Diffusion coefficient of an exclusion process with neighbour-dependent hopping

Each site of an infinite chain is empty (0) or holds a particle (1). Strings of adjacent sites change at these rates:
0100 ⇌ 0010: 10 both ways
1100 ⇌ 1010: 10 both ways
1101 ⇌ 1011: 1 both ways
In equilibrium the sites are independent, and 0, 1 have probabilities 1/4, 3/4. Particles are conserved, so there is no gap: if nothing else is conserved, hydrodynamics predicts that a wave of small wave number k relaxes at the rate Dk². Bound the Green–Kubo coefficient D.

Bounds are rounded outwards (lower ones down, upper ones up). Percentages come from the printed bounds, and the one after “at least” is rounded down.

The density is 3/4, and the particle number's variance per site is χ = 3/16. By the Varadhan–Spohn formula, Dχ is the infimum of ΣPc(d + δG)². The sum is over the forward moves, of probability P, rate c and particle displacement d, and δG is the change in any weighted count G of local patterns. G = 0 gives Dχ ≤ (3/256)(10) + (9/256)(10) + (27/256) = 147/256, so D ≤ 49/16.

Upper bounds. Let N count a pattern, with * for any site. Scaling one count optimally removes b²/A, where b = ΣPc·d·δG and A = ΣPc·δG². For G = N(11), the flux Pc splits by (d, δG) as (1, −1): 45/128, (1, 0): 57/256. The best distinct gains from a pattern of up to 4 sites that contains no 0, alone or less its mirror image:
G | b | A | D ≤
N(11) | −45/128 | 45/128 | 1.188
N(1*1) | 45/128 | 1161/2048 | 1.900
N(111) | −135/512 | 621/2048 | 1.840
N(11*1) | −27/4096 | 1377/8192 | 3.062
N(1111) | −405/2048 | 0.2497 | 2.228
N(1*11) − N(11*1) | 27/2048 | 0.3766 | 3.061
Together, N(11) and N(1*11) − N(11*1) have A = [[11520,4320], [4320,12339]]/32768 and b = (−45/128, 27/2048). The weights −A⁻¹b = (463/397, −176/397) remove b·A⁻¹b, and give D ≤ 0.8447.

Lower bounds. Take other reversible rates a, of either sign, on the same moves, such that forward minus backward rates in a window equal h(window less its last site) − h(window less its first). Then ΣPa·δG = 0 for every G, and Cauchy–Schwarz gives Dχ ≥ (ΣPad)²/Σ(Pa²/c).
With each rule padded to 4 sites, take a = −1 for 0100→0010, 1 for 1101→1011, and otherwise 0. Then h = −[*1*] + [*11] − [1*1] + [11*], where brackets test a pattern. So Dχ ≥ (3/32)²/(273/2560), and D ≥ 40/91.
With each rule padded to 8 sites, take a = −1 for 00010000→00001000, −1 for 00010001→00001001, −1 for 00010010→00001010, −1 for 00010011→00001011, −1 for 01010000→01001000, −1 for 01010001→01001001, −1 for 01010010→01001010, −1 for 01010011→01001011, −1 for 10010000→10001000, −1 for 10010001→10001001, −1 for 10010010→10001010, −1 for 10010011→10001011, 1 for 00110010→00101010, 1 for 01110010→01101010, −1 for 10110000→10101000, −1 for 10110001→10101001, −1 for 10110011→10101011, 1 for 11110010→11101010, 1 for 00110101→00101101, 1 for 00110110→00101110, 1 for 00110111→00101111, 1 for 01110101→01101101, 1 for 01110110→01101110, 1 for 01110111→01101111, 1 for 10110101→10101101, 1 for 10110110→10101110, 1 for 10110111→10101111, 1 for 11110101→11101101, 1 for 11110110→11101110, 1 for 11110111→11101111, and otherwise 0. Then h = −[***1***] + [***11**] − [**1*1**] + [**11***] + [*1*1*1*] − [*1*1*11] − [*1*11**] + [*1*11*1] − [*11**1*] + [*11**11] + [*11*1**] − [*11*1*1] + [1*1*1**] − [1*1*11*] − [1*11***] + [1*11*1*] − [11**1**] + [11**11*] + [11*1***] − [11*1*1*]. So Dχ ≥ (3/32)²/(0.100461), and D ≥ 0.4665.

Optimizing over all patterns, or all such rates, within a window:
sites | independent choices of a | D ≥ | D ≤ | seconds
2 | – | – | 1.188 | 0.01
3 | – | – | 1.188 | <0.01
4 | 1 | 0.4395 | 0.7600 | <0.01
5 | – | – | 0.7044 | 0.01
6 | 1 | 0.4395 | 0.6014 | 0.02
7 | – | – | 0.5727 | 0.1
8 | 3 | 0.4674 | 0.5411 | 0.5
10 | 11 | 0.4686 | – | 1

So 0.4686 ≤ D ≤ 0.5411, a width of 13% of the upper bound. The uncorrelated estimate G = 0 is too high by at least 465%. With the same rates at other densities (a on 8 sites, G on 7):
density | bound from G = 0 | D ≥ | D ≤
1/4 | 7.563 | 2.979 | 4.738
1/2 | 5.250 | none | 1.239
9/10 | 1.810 | 0.7966 | 0.8006
27/28 | 1.287 | 0.9282 | 0.9285